Quantum Max Cut on a graph with 7 vertices and 9 edges

On 7 qubits, hᵢⱼ = (1 − SWAPᵢⱼ)/2 projects on a singlet. Bound the top eigenvalue λ of Σ hᵢⱼ over the 9 edges 1–2, 2–3, 2–5, 2–6, 3–4, 4–5, 4–6, 4–7, 6–7.

Bounds are rounded outwards (lower ones down, upper ones up). Percentages come from the printed bounds, and the share of λ that the matching achieves is rounded down.

Any state's score bounds λ from below. A maximum cut, {1,3,5,6,7} | {2,4}, misses 6–7, and scores 8/2 as a product state. Singlets on the matching 2–5, 3–4, 6–7 leave 1/4 on the other edges, and score 3 + 6/4 = 4.5.

From above, a star of d edges has Σh ≤ (d+1)/2, so the positive parts of 2⟨h⟩ − 1 form a fractional matching. Its dual, yᵢ + yⱼ ≥ 1 with y = 1 on {2,4,6} (0 elsewhere), gives λ ≤ (9 + 3)/2 = 6.

Squares of Hermitian operators are nonnegative, and expand by h² = h and {hᵢⱼ, hᵢₖ} = (hᵢⱼ + hᵢₖ − hⱼₖ)/2.
  (5 − 2(h₁₂ + h₂₃ + h₂₅ + h₂₆))² = 25 − 10(h₁₂ + h₂₃ + h₂₅ + h₂₆) − 2(h₁₃ + h₁₅ + h₁₆ + h₃₅ + h₃₆ + h₅₆), weight 3
  (3 − 2(h₃₄ + h₄₅))² = 9 − 6(h₃₄ + h₄₅) − 2h₃₅, weight 5
  (3 − 2(h₄₆ + h₄₇ + h₆₇))² = 9 − 6(h₄₆ + h₄₇ + h₆₇), weight 5
The weighted sum is ≥ 0, with constant 3×25 + 5×9 + 5×9 = 165. Dropping non-edges, each coefficient of −h should reach 30:
  1–2: 3×10 = 30
  2–3, 2–5: 3×10 = 30
  2–6: 3×10 = 30
  3–4, 4–5: 5×6 = 30
  4–6: 5×6 = 30
  4–7: 5×6 = 30
  6–7: 5×6 = 30
So λ ≤ 165/30 = 5.5.

Diagonalization certifies 5.30468 ≤ λ ≤ 5.30469. Measured from the lower end, the stars are 13% off and these squares 3.7%. At level k of a hierarchy, a semidefinite program finds the best sum of squares of degree-k polynomials in Paulis or swaps:
  Pauli level 1 (16 moments): λ ≤ 7.7474, 46% off
  swap level 1 (81 moments): λ ≤ 5.3177, 0.25% off
  Pauli level 2 (81 moments): λ ≤ 5.3097, 0.095% off
  swap level 2 (141 moments, 1 s): λ ≤ 5.30469, <0.001% off

Uncertified ⟨h⟩ at swap level 1 (in brackets, the top eigenstate), for one edge of each symmetry class: 0.65 (0.65) on 1–2, 0.63 (0.63) on 2–3, 0.48 (0.47) on 2–6, 0.74 (0.74) on 3–4, 0.37 (0.39) on 4–6, 0.18 (0.13) on 4–7, 0.90 (0.93) on 6–7.

Total spin 7/2 scores 0. For each lower total spin S, the top eigenvalue, and its bound from swap level 1 with ⟨hS²⟩ = S(S+1)⟨h⟩ imposed:
  S = 5/2, irrep [6,1], dimension 7 − 1 = 6: x/2 ≈ 2.928, where x³ − 10x² + 27x − 16 = 0; bound 2.928
  S = 3/2, irrep [5,2], dimension 21 − 7 = 14: 4.995; bound 5.005
  S = 1/2, irrep [4,3], dimension 35 − 21 = 14: 5.305; bound 5.311
Only S = 1/2 has a bound reaching λ.

By the printed squares alone, the matching achieves 4.5/5.5 ≥ 81.8% of λ.